The 0–0 Franck–Condon factor for ²⁴Mg¹⁴N⁻ → ²⁴Mg¹⁴N

In the photodetachment of ²⁴Mg¹⁴N⁻, each electronic state has a vibrational Hamiltonian H = −B d²/dρ² + V on ρ = r/rₑ > 0, where r is the bond length and z = 1 − 1/ρ. In cm⁻¹, for the reduced mass 8.8413 u, without rotation or electron spin:

²⁴Mg¹⁴N⁻ (³Π): rₑ = 1.987 Å, B = 0.4829, V = 143600z² − 226000z³ − 80000z⁴ − 37000z⁵ + 1900000z⁶, fitted to B3LYP/def2-TZVPPD energies from 1.73 to 2.52 Å.
²⁴Mg¹⁴N (⁴Σ⁻): rₑ = 2.087 Å, B = 0.4378, V = 119400z² − 208000z³ − 132000z⁴ − 150000z⁵ + 2200000z⁶, fitted to B3LYP/def2-TZVPP energies from 1.83 to 2.63 Å.

Outside those ranges each V is only made to keep a single well. These rounded numbers define the problem. Use energy bounds to enclose q, the squared overlap in r of the two exact ground states. All claims are about this model, not about experiment.

Bounds, including any figure marked "at least", are rounded outwards (lower ones down, upper ones up), with Eckart's ε − L and α rounded up, and β − L down. Percentages, ratios and ⟨V⟩ (as ε less the kinetic energy) come from the printed numbers, but ε − L for several functions does not.

If a trial state has energy ε, and L ≤ E₀ and ε < β ≤ E₁, then Eckart's inequality limits its angle α from the ground state: sin²α ≤ (ε − L)/(β − L), in radians. A better L is Temple's, ε − σ²/(β − ε), where σ² is the energy variance. Kratzer's potential D(z − η)² supplies a first L, and β, through its levels D(1 − η)²(1 − g/n²), with g = D/B and n = v + ½ + √(g + ¼).

For ²⁴Mg¹⁴N⁻, V ≥ 81680(z − 0.0005)² − 0.05 (g = 169140) gives L = 198.1, and V ≥ 82000(z − 0.002)² − 1 gives β = 590.4. The state ρ^543.2 exp(−541ρ) has kinetic energy 0.4829·541²/1085.4 = 130.215 and ⟨V⟩ ≈ 131.639, so ε ≤ 261.854. Then sin²α ≤ 63.8/392.3, and α ≤ 0.416. Its energy variance is 239.9, so Temple's bound is L = 261.123, which gives sin²α ≤ 0.731/329.2 and α ≤ 0.0472. On a grid, uncertified, α = 0.010.

For ²⁴Mg¹⁴N, V ≥ 56920z² (g = 130010) gives L = 157.6, and V ≥ 56900z² gives β = 470.6. The state ρ^518.3 exp(−516ρ) has kinetic energy 0.4378·516²/1035.6 = 112.560 and ⟨V⟩ ≈ 114.377, so ε ≤ 226.937. Then sin²α ≤ 69.4/313.0, and α ≤ 0.491. Its energy variance is 236.7, so Temple's bound is L = 225.965, which gives sin²α ≤ 0.972/244.6 and α ≤ 0.0631. On a grid, uncertified, α = 0.012.

In r the trial states decay as exp(−272.26975r) and exp(−247.24485r), and peak at 1.9951 and 2.0963 Å. With I(n, k) = Γ(n)/kⁿ their overlap is

I(1062.5, 519.5146)/√(I(1087.4, 544.5395)·I(1037.6, 494.4897)) ≈ 0.7220 ≈ cos 0.7641.

Angles between states obey the triangle inequality, so with Temple's bounds the exact states are 0.7641 ± 0.1103 apart, and 0.41 ≤ q ≤ 0.64. The table's later rows mix in neighbouring powers of ρ, equally on both sides, and θ is the angle between the two trial states.

functions | L from | ε − L of ²⁴Mg¹⁴N⁻ | α of ²⁴Mg¹⁴N⁻ | ε − L of ²⁴Mg¹⁴N | α of ²⁴Mg¹⁴N | θ | q | width/0.52223 | time
1 | Kratzer | 63.8 | 0.416 | 69.4 | 0.491 | 0.7641 | [0.0, 1.0] | 191% | –
1 | Temple | 0.731 | 0.0472 | 0.972 | 0.0631 | 0.7641 | [0.41, 0.64] | 44% | 5 ms
3 | Temple | 0.728 | 0.0471 | 0.961 | 0.0628 | 0.7652 | [0.41, 0.63] | 42% | 7 ms
5 | Temple | 0.00124 | 0.00195 | 0.00213 | 0.00296 | 0.763416 | [0.5170, 0.5269] | 1.9% | 10 ms
7 | Temple | 5.44×10⁻⁵ | 0.000407 | 0.000163 | 0.000818 | 0.763403 | [0.5207, 0.5233] | 0.50% | 20 ms
9 | Temple | 2.21×10⁻⁶ | 8.21×10⁻⁵ | 6.01×10⁻⁶ | 0.000158 | 0.7634016 | [0.52174, 0.52223] | 0.094% | 30 ms

Three functions gain almost nothing over one. From 1 to 9 functions the sum of Temple's two gaps shrinks 210000-fold, but that of the angles, which go as their square roots, only 460-fold. In the last row ²⁴Mg¹⁴N contributes 66% of the total. Harmonic states exp(−a(r − rₑ)²/2), with a₁ = 138.119 and a₂ = 119.900 Å⁻² and centres 0.1 Å apart, would give q = [2√(a₁a₂)/(a₁ + a₂)]·exp(−0.1²a₁a₂/(a₁ + a₂)) ≈ 0.52501, too high by at least 0.0027. Since q > ½, no other level of ²⁴Mg¹⁴N can take a larger share than v = 0. The nine functions put the zero-point energies in [261.70094, 261.70096] and [226.76256, 226.76257], so it changes by an amount in [−34.93840, −34.93837] cm⁻¹.

Gaps and ratios use the printed bounds unless stated. Intermediate decimals and uncertified values are each rounded from full precision.